Density-matrix bounds for AlH₂ as the Al–H1 bond stretches, (5e, 6o)

The model geometry is C2v, with these bond lengths in Å: each Al–H 1.61. Angle: H1–Al–H2 118°. From there Al–H1 is set to r = 1.4, 1.61, 1.9, 2.3, 2.7, 3.2 and 4 Å, the pieces moving rigidly. At each point H is the Coulomb Hamiltonian of 5 electrons in the 6 natural orbitals of a ²A′ CASSCF/cc-pVDZ solution, with 5 inner orbitals (4 a′, 1 a″) kept full. This finite model is defined by its integrals in double precision, and its lower bounds say nothing about the continuum.

Orbitals at 1.61 Å (Cs labels; main atomic weights; outer means beyond the valence shells):
1 (a′): σ(Al–H); Al 3s 42%, H2 1s 39%
2 (a′): σ(Al–H); H1 1s 44%, Al 3p 35%
3 (a′): on Al; Al 3p 63%, Al 3s 30%
4 (a′): σ*(Al–H); Al 3p 29%, Al 3s 25%, H2 1s 23%
5 (a′): σ*(Al–H); Al 3p 56%, H1 1s 21%
6 (a″): outer

E(r) is H's lowest doublet eigenvalue, in millihartree (mEh) from −243.024 hartree. The correlation energy will mean its depth below Φ, the high-spin determinant of these orbitals with most weight in that state. How do the lower bounds hold up along this path, and what do they prove about its shape?

Energy bounds are rounded outwards (lower ones down, upper ones up). The gaps and percentages that follow come from the printed numbers, and are rounded up where marked ≤.

⟨H⟩ is linear in the one- and two-electron density matrices (the moments), so its minimum under conditions that every state obeys is a lower bound, here certified in interval arithmetic. The minimizing moments are called the optimum. With annihilators a, occupations n = a†a and their total N, ⟨B†B⟩ ≥ 0 for any linear combination B of monomials aa (D), a†a† (Q) or a†a (G). For aaa (T1) or a†aa (T2), the three-electron terms cancel in ⟨B†B + BB†⟩ ≥ 0. With S_z = S = 1/2, the sum rules are ⟨X(N↑ − 3)⟩ = ⟨X(N↓ − 2)⟩ = ⟨XS₊⟩ = 0 for X = 1 or a†a.

Full CI gives the trial state Ψ (²A′), which is numerically exact, so the gaps below are the lower bounds' own slack.
r | natural occupations | weight of Φ | correlation energy | E ≤
1.4 Å | 1.98 1.97 1.00 0.02 0.01 0.01 | 0.98 | 33.6 | −21.950
1.61 Å | 1.98 1.97 1.00 0.03 0.02 0.01 | 0.97 | 34.7 | −34.972
1.9 Å | 1.98 1.95 1.00 0.04 0.02 0.01 | 0.96 | 38.6 | −22.747
2.3 Å | 1.97 1.90 1.00 0.08 0.03 0.02 | 0.92 | 54.8 | 5.081
2.7 Å | 1.98 1.85 0.99 0.11 0.05 0.02 | 0.87 | 63.1 | 24.571
3.2 Å | 1.98 1.87 1.00 0.07 0.06 0.02 | 0.92 | 45.3 | 28.530
4 Å | 1.98 1.87 1.00 0.07 0.06 0.02 | 0.93 | 44.5 | 27.593

Lower bounds, with each gap as a share of the correlation energy:
r | DQ | DQG | DQG+T1 | DQG+T1+T2
1.4 Å | −35.32 (40%) | −22.903 (2.8%) | −22.112 (0.48%) | −21.952 (≤ 0.0060%)
1.61 Å | −48.35 (39%) | −36.060 (3.1%) | −35.156 (0.53%) | −34.975 (0.0086%)
1.9 Å | −36.97 (37%) | −24.071 (3.4%) | −22.967 (0.57%) | −22.752 (0.013%)
2.3 Å | −20.3 (46%) | 2.44 (4.8%) | 4.237 (1.5%) | 5.067 (0.026%)
2.7 Å | −0.7 (40%) | 22.39 (3.5%) | 23.753 (1.3%) | 24.557 (0.022%)
3.2 Å | 10.12 (41%) | 27.449 (2.4%) | 28.232 (0.66%) | 28.527 (0.0066%)
4 Å | 11.86 (35%) | 26.850 (1.7%) | 27.431 (0.36%) | 27.591 (≤ 0.0045%)
mean seconds | 0.1 | 0.2 | 0.4 | 3.0

Next is the DQG optimum, uncertified. An eigenvalue is the least value of a condition's mean square over B with coefficients of norm 1 (– if above −10⁻⁵).
r | DQG gap | largest difference from Ψ's occupations | T1 eigenvalue | T2 eigenvalue | gap closed by T1
1.4 Å | 0.953 | 0.0010 | −0.0015 | −0.0035 | 83%
1.61 Å | 1.088 | 0.0012 | −0.0017 | −0.0041 | 83%
1.9 Å | 1.324 | 0.0016 | −0.0023 | −0.0053 | 83%
2.3 Å | 2.641 | 0.0086 | −0.0052 | −0.010 | 68%
2.7 Å | 2.181 | 0.0087 | −0.0047 | −0.0093 | 62%
3.2 Å | 1.081 | 0.0039 | −0.0035 | −0.0065 | 72%
4 Å | 0.743 | 0.0032 | −0.0029 | −0.0054 | 78%

At 1.61 Å, Ψ has the leading weights |221000⟩ 0.973, |111110⟩ 0.0053, |201200⟩ 0.0036 (digits are occupations of that point's natural orbitals, in order). The DQG optimum violates T2, for example on orbitals 3 [on Al] and 4, 5 [σ*(Al–H)]. Take B₁ = a†₅↑a₅↓a₃↓ and B₂ = a†₅↑a₅↓a₄↓ (braces are anticommutators).
rounded mean of | Ψ | DQG
{B₁†, B₁} = n₃↓(1−n₅↑)n₅↓ + (1−n₃↓)n₅↑(1−n₅↓) = n₅↑ − n₃↓n₅↑ + n₃↓n₅↓ − n₅↑n₅↓ | 0.00450 | 0.00378
{B₂†, B₂} = n₄↓(1−n₅↑)n₅↓ + (1−n₄↓)n₅↑(1−n₅↓) | 0.00203 | 0.00171
{B₁†, B₂} = [(1−n₅↑)n₅↓ − n₅↑(1−n₅↓)]a†₃↓a₄↓ = −(n₅↑ − n₅↓)a†₃↓a₄↓ | 0.00279 | 0.00307
In the last column the cross term's size exceeds the Cauchy–Schwarz limit √(0.00378×0.00171) = 0.00254. For B = B₁ − B₂, ⟨B†B + BB†⟩ = 0.00378 + 0.00171 − 2×0.00307 = −0.00065, against 0.00095 in Ψ. Alone, this 2×2 block gives E ≥ −36.051, closing 0.8% of the gap.

That optimum also violates T1, for example on orbitals 1 [σ(Al–H)], 3 [on Al] and 4 [σ*(Al–H)]. Take B₁ = a₄↓a₃↑a₁↑ and B₂ = a₃↓a₃↑a₁↑.
rounded mean of | Ψ | DQG
{B₁†, B₁} = n₁↑n₃↑n₄↓ + (1−n₁↑)(1−n₃↑)(1−n₄↓) = 1 − n₁↑ − n₃↑ − n₄↓ + n₁↑n₃↑ + n₁↑n₄↓ + n₃↑n₄↓ | 0.00560 | 0.00385
{B₂†, B₂} = n₁↑n₃↑n₃↓ + (1−n₁↑)(1−n₃↑)(1−n₃↓) | 0.00302 | 0.00338
{B₁†, B₂} = [n₁↑n₃↑ − (1−n₁↑)(1−n₃↑)]a†₄↓a₃↓ = −(1 − n₁↑ − n₃↑)a†₄↓a₃↓ | −0.00393 | −0.00395
In the last column the cross term's size exceeds the Cauchy–Schwarz limit √(0.00385×0.00338) = 0.00361. For B = B₁ + B₂, ⟨B†B + BB†⟩ = 0.00385 + 0.00338 − 2×0.00395 = −0.00067, against 0.00076 in Ψ. Alone, this 2×2 block gives E ≥ −36.056, closing 0.4% of the gap.

At 2.3 Å, where the DQG gap is largest in mEh, Ψ has the leading weights |221000⟩ 0.917, |211100⟩ 0.023, |201200⟩ 0.019. The DQG optimum violates T2, for example on orbitals 1 [σ(Al–H2)], 2 [σ(Al–H1)] and 3 [σ*(Al–H1)]. Take B₁ = a†₁↓a₃↑a₁↑ and B₂ = a†₁↓a₂↑a₁↑.
rounded mean of | Ψ | DQG
{B₁†, B₁} = n₁↑(1−n₁↓)n₃↑ + (1−n₁↑)n₁↓(1−n₃↑) = n₁↓ − n₁↑n₁↓ + n₁↑n₃↑ − n₁↓n₃↑ | 0.0022 | 0.0014
{B₂†, B₂} = n₁↑(1−n₁↓)n₂↑ + (1−n₁↑)n₁↓(1−n₂↑) | 0.0032 | −0.0002
{B₁†, B₂} = [n₁↑(1−n₁↓) − (1−n₁↑)n₁↓]a†₃↑a₂↑ = (n₁↑ − n₁↓)a†₃↑a₂↑ | 0.0022 | 0.0033
The last column's −0.0002 for B₂ is already impossible, and the cross term makes it worse. For B = B₁ − B₂, ⟨B†B + BB†⟩ = 0.0014 − 0.0002 − 2×0.0033 = −0.0054, against 0.0010 in Ψ. Alone, this 2×2 block gives E ≥ 2.49, closing 1.9% of the gap.

That optimum also violates T1, for example on orbitals 1 [σ(Al–H2)], 5 [Al 3pπ] and 6 [σ*(Al–H2)]. For B = a₆↑a₅↓a₁↓, {B†, B} = n₁↓n₅↓n₆↑ + (1−n₁↓)(1−n₅↓)(1−n₆↑) = 1 − n₁↓ − n₅↓ − n₆↑ + n₁↓n₅↓ + n₁↓n₆↑ + n₅↓n₆↑ has the mean 0.0016 in Ψ, but −0.0009 in that optimum. Alone, this inequality gains next to nothing.

At 4 Å, Ψ has the leading weights |221000⟩ 0.925, |201200⟩ 0.032, |201020⟩ 0.032. The DQG optimum violates T1, for example on orbitals 2 [on Al], 4 [Al 3pπ] and 5 [Al 3p]. Take B₁ = a₅↑a₄↓a₄↑ and B₂ = a₅↑a₂↓a₂↑.
rounded mean of | Ψ | DQG
{B₁†, B₁} = n₄↑n₄↓n₅↑ + (1−n₄↑)(1−n₄↓)(1−n₅↑) = 1 − n₄↑ − n₄↓ − n₅↑ + n₄↑n₄↓ + n₄↑n₅↑ + n₄↓n₅↑ | 0.9350 | 0.9349
{B₂†, B₂} = n₂↑n₂↓n₅↑ + (1−n₂↑)(1−n₂↓)(1−n₅↑) | 0.0327 | 0.0308
{B₁†, B₂} = [n₅↑ + (1−n₅↑)]a†₄↑a†₄↓a₂↓a₂↑ = a†₄↑a†₄↓a₂↓a₂↑ | −0.1736 | −0.1738
In the last column the cross term's size exceeds the Cauchy–Schwarz limit √(0.9349×0.0308) = 0.1697. For B = B₁ + 5B₂, ⟨B†B + BB†⟩ = 0.9349 + 25×0.0308 − 10×0.1738 = −0.0331, against 0.0165 in Ψ. Alone, this 2×2 block, the better of two tried, gives E ≥ 26.886, closing 4.8% of the gap.

One point's lower bound and another's upper bound enclose E(4 Å) − E(1.61 Å), which the trial energies put at 62.565.
conditions | at least | at most | width over that
DQG | 26.850 − (−34.972) = 61.822 | 27.593 − (−36.060) = 63.653 | 2.9%
DQG+T1 | 27.431 − (−34.972) = 62.403 | 27.593 − (−35.156) = 62.749 | 0.55%
DQG+T1+T2 | 27.591 − (−34.972) = 62.563 | 27.593 − (−34.975) = 62.568 | 0.0080%
DQG proves that 1.61 Å is the lowest of these points in this orbital space, whereas DQ cannot rule out 1.4 Å or 1.9 Å.